Freezing one spin at a time: a lower bound for benzothiophene in the Hubbard model

The molecule is C₈H₆S, with the SMILES c1ccc2sccc2c1. Its nine heavy atoms, numbered in that order, have one π orbital each, and the 10 bonds are 1–2–…–9, 1–9 and 4–8. The Hamiltonian is H = −t Σ hᵢⱼ + Σ εᵢnᵢ + U Σ nᵢ↑nᵢ↓, where hᵢⱼ = Σσ (c†ᵢσ cⱼσ + h.c.) hops along a bond. Here t = 1 and U = 4, so energies are in units of t. The site energy εᵢ is −3 on sulfur 5, and 0 elsewhere.

We bound E₀, the lowest energy of this finite lattice model with 10 π electrons, from below using only 9×9 matrices.

Bounds are rounded outwards (lower ones down, upper ones up), unless marked “about”. Gaps and percentages come from the printed numbers.

The Hückel levels are −3.648, −1.990, −1.367, −0.907, −0.625, 0.821, 1.104, 1.460 and 2.151, so 10 free electrons close a shell below a gap of 1.446. Minimizing the one-body part and the interaction separately gives about −13.07. From above, the best determinant found, which breaks spin symmetry with |n↑ − n↓| up to 0.76, gives −6.419 and a Lanczos vector of spin 0 over 15,876 determinants gives E₀ ≤ −7.560, a correlation energy of 1.141.

Every multiplet has a state with five electrons of each spin. Write H = H↑ + H↓, where H↑ has the up spins' one-body terms and half of the interaction. The down electrons don't move in H↑ (a Falicov–Kimball model), so its minimum is found by freezing them on five atoms, raising those by 2, and filling the lowest five levels. H↓ has the same minimum. There are 126 patterns, and all were bounded in interval arithmetic in 0.01 s. These are the lowest eight and the highest two. A bond is cut if just one of its ends holds a frozen electron.

frozen on | equivalent patterns | bonds cut | moving electrons there | energy ≥
{1, 3, 4, 6, 8} | 1 | 8 | 1.59 | −4.5856
{2, 4, 7, 8, 9} | 1 | 6 | 1.55 | −4.5692
{2, 4, 6, 8, 9} | 1 | 8 | 1.59 | −4.5688
{1, 2, 3, 6, 8} | 1 | 7 | 1.59 | −4.5509
{1, 2, 4, 7, 9} | 1 | 7 | 1.58 | −4.5354
{1, 3, 6, 8, 9} | 1 | 7 | 1.60 | −4.5313
{1, 3, 6, 7, 8} | 1 | 7 | 1.59 | −4.5179
{2, 3, 4, 7, 9} | 1 | 7 | 1.59 | −4.5136
{2, 5, 6, 7, 8} | 1 | 5 | 2.27 | −3.2137
{1, 2, 3, 5, 9} | 1 | 4 | 2.38 | −3.1425

With {1, 3, 4, 6, 8} frozen, the filled levels are −3.402, −1.149, −0.714, −0.246 and 0.925, and the next is 2.334. Before rounding, the filled levels add up to the table's first energy, so E₀ ≥ 2×(−4.5856) = −9.1712. That closes 71% of the distance from −13.07 to the upper bound and leaves 141% of the correlation energy.

Nothing yet makes the frozen and the moving electrons share one density, as the two spins do at Sᶻ = 0 in any multiplet. Adding Σ wᵢ(nᵢ↑ − nᵢ↓) to H↑ and subtracting it from H↓ leaves H unchanged, and keeps the halves mirror images. A moving electron now pays wᵢ and a frozen one −wᵢ. The table gives densities per spin and atom for the pattern above, each rounded on its own, and tuned values of w, with w₁ = 0.

atom | frozen | moving | trial state | w
1 | 1 | 0.24 | 0.51 | 0
2 | 0 | 0.81 | 0.51 | 0.01
3 | 1 | 0.34 | 0.51 | 0.01
4 | 1 | 0.50 | 0.51 | −0.02
5 | 0 | 0.95 | 0.88 | 0.5
6 | 1 | 0.18 | 0.52 | 0.02
7 | 0 | 0.82 | 0.53 | 0.04
8 | 1 | 0.33 | 0.52 | −0.03
9 | 0 | 0.82 | 0.51 | −0.01

lowest patterns now | bonds cut | filled levels' sum ≥ | Σw over the pattern | energy ≥
{1, 3, 5, 6, 8} | 9 | −3.5797 | 0.5 | −4.0797
{1, 3, 6, 7, 8} | 7 | −4.0316 | 0.04 | −4.0716
{1, 3, 4, 6, 8} | 8 | −4.0908 | −0.02 | −4.0708
{1, 2, 3, 6, 8} | 7 | −4.0606 | 0.01 | −4.0706
{2, 4, 5, 6, 9} | 7 | −3.5703 | 0.5 | −4.0703
{2, 4, 5, 7, 9} | 9 | −3.5487 | 0.52 | −4.0687

So E₀ ≥ 2×(−4.0797) = −8.1594, and the gap shrinks by 63%, to 53% of the correlation energy. For other electron numbers N the same steps give:

U | N | a lowest pattern at w = 0 | bonds cut | E₀ ≥ | with tuned w | E₀ ≤ (determinant)
4 | 8 | {4, 6, 7, 9} | 7 | −12.633 | −10.574 | −8.719
4 | 12 | {1, 2, 3, 4, 8, 9} | 2 | −2.485 | −1.290 | 0.343